Lower bounds from spin-reflection positivity for a C₉H₉ radical with one hexagon in the Pariser–Parr–Pople model

The molecule is C₉H₉, with the SMILES [CH2]C1=CC=CC(=C)C1=C. Its nine carbons, numbered in that order, have one π orbital each, and the nine bonds are 1–2–…–7, 8–9, 2–8 and 6–8. The Hamiltonian is H = −t Σ hᵢⱼ + U Σ nᵢ↑nᵢ↓ + Σ Vᵢⱼ(nᵢ − 1)(nⱼ − 1), where hᵢⱼ = Σσ (c†ᵢσ cⱼσ + h.c.) hops along a bond. Here t = 2.4 eV and U = 11.13 eV. The geometry is idealized as flat, with bonds of 1.4 Å, regular rings and radial bonds from the rings. The last sum has each pair of atoms once. At r Å apart, Vᵢⱼ is the Mataga–Nishimoto form U/(1 + Ur/14.4) rounded to 0.01 eV, which at the shortest distances gives 5.35 eV at 1.40 Å, 3.87 eV at 2.425 Å and 3.52 eV at 2.80 Å.

E(M) is the lowest energy of this finite lattice model with nine π electrons and Sᶻ = M, that is, with total spin at least M. We certify these energies and the spin gap.

Bounds are rounded outwards (lower ones down, upper ones up), unless marked ≈. Differences and percentages come from the printed numbers, and errors marked < are rounded up.

Atoms 1, 3, 5, 7 and 8 form one sublattice, against four in the other, and we start from half the difference, M = 1/2. Exchange particles and holes for the down spins, with a sign on one sublattice. A state becomes a 126×126 matrix W, indexed by the occupations a of five up electrons and b of five down holes. H acts as L(W) = TW + WT + D∘W, where T is the spinless hopping, ∘ multiplies entries, and D(a, b) = ½Σᵢⱼ Vᵢⱼ(aᵢ − bᵢ)(aⱼ − bⱼ) with Vᵢᵢ = 11.13 eV. Moving one electron from atom 1 to 2 costs D = 11.13 − 5.35 = 5.78 eV. The matrix V has no eigenvalue below 4.49 eV, so the cross term −a·Vb is minus a Gram matrix.

Replacing a Hermitian W by |W| can't raise that term and changes no other, so some lowest state has W₀ ⪰ 0 (Lieb). If W ≻ 0 and L(W) ⪰ eW, then E(1/2) tr(W₀W) = tr(W₀L(W)) ≥ e tr(W₀W). This matrix form of Barta's bound needs only 126×126 factorizations for 15,876 amplitudes. The Hückel levels are ±5.433, ±3.394, ±3.070, ±1.172 and 0 eV. W = 1 has L(W) = 2T, so the lowest five give e ≈ 2×(−13.069) = −26.138 eV. The best determinant found gives −14.23368 eV and a converged Lanczos vector −15.79210 eV. Errors below are measured from the latter, as shares of the correlation energy between the two, 1.55842 eV.

The matrix exp(−βT) is a projected spin-density-wave state, and multiplying its entries by exp(−gD), a Jastrow factor, keeps it positive (β and g are in 1/eV). With tr W² = 1 and δ = 10⁻⁷ added to the diagonal, the largest e and the Rayleigh quotient bracket E(1/2) (a dash is below −100):

β | g = 0 | g = 0.02 | g = 0.05 | g = 0.07 | g = 0.1
0.15 | [−19.0, −11.8] | [−19.5, −11.1] | [−20.2, −9.9] | [−20.7, −9.2] | [−21.3, −8.1]
0.3 | [−59, −14.5] | [−22.6, −14.5] | [−17.5, −14.1] | [−18.0, −13.5] | [−18.8, −12.5]
0.4 | [–, −14.6] | [−48, −15.01] | [−17.2, −15.04] | [−17.1, −14.7] | [−17.9, −14.0]
0.7 | [–, −13.9] | [–, −14.7] | [−32, −15.41] | [−21.0, −15.57] | [−18.8, −15.35]
1.5 | [–, −12.9] | [–, −13.9] | [−57, −14.96] | [−45, −15.33] | [−35, −15.42]
3 | [–, −12.6] | [–, −13.6] | [−83, −14.7] | [−72, −15.14] | [−67, −15.29]

The best lower bound here, at β = 0.4 and g = 0.07, errs by 84%, and the best upper bound, at β = 0.7 and g = 0.07, by 14%. Lanczos vectors grown from W = 1 needn't be positive, so δ is tuned for their lower bounds.

steps | least eigenvalue of W | δ | E(1/2) ≥ | error | E(1/2) ≤ | error
4 | −0.03 | 0.1 | −18.91 | 200% | −13.813 | 127%
8 | −0.004 | 0.03 | −17.46 | 107% | −15.615 | 11%
12 | −0.002 | 0.03 | −17.70 | 122% | −15.758 | 2.2%
16 | −10⁻⁴ | 0.003 | −16.71 | 59% | −15.7883 | 0.24%
24 | 2×10⁻⁴ | 3×10⁻⁴ | −15.91 | 7.6% | −15.79207 | 0.0019%
32 | 2×10⁻⁴ | 10⁻⁵ | −15.7960 | 0.25% | −15.79210 | <0.0007%

After 74 Lanczos steps, W's eigenvalues begin 0.851, 0.270, 0.267, 0.163 and 0.151. With δ = 10⁻⁷ it proves −15.79211 ≤ E(1/2) ≤ −15.79210 eV, in 0.1 s. Other sectors go the same way.

M | size of W | free electrons | E(M) ≥ | E(M) ≤ | E(M) − E(M − 1)
1/2 | 126 | −26.138 | −15.7922 | −15.7921 | –
3/2 | 84 | −23.794 | −14.5157 | −14.5156 | [1.2764, 1.2766]
5/2 | 36 | −17.654 | −10.8895 | −10.8894 | [3.6261, 3.6263]
7/2 | 9 | −10.866 | −6.3899 | −6.3898 | [4.4995, 4.4997]
9/2 | 1 | 0.000 | 0.0000 | 0.0000 | [6.3898, 6.3899]

So the ground state is a doublet, and the lowest state of higher spin is 1.2764 to 1.2766 eV above it, against 2.344 eV for free electrons.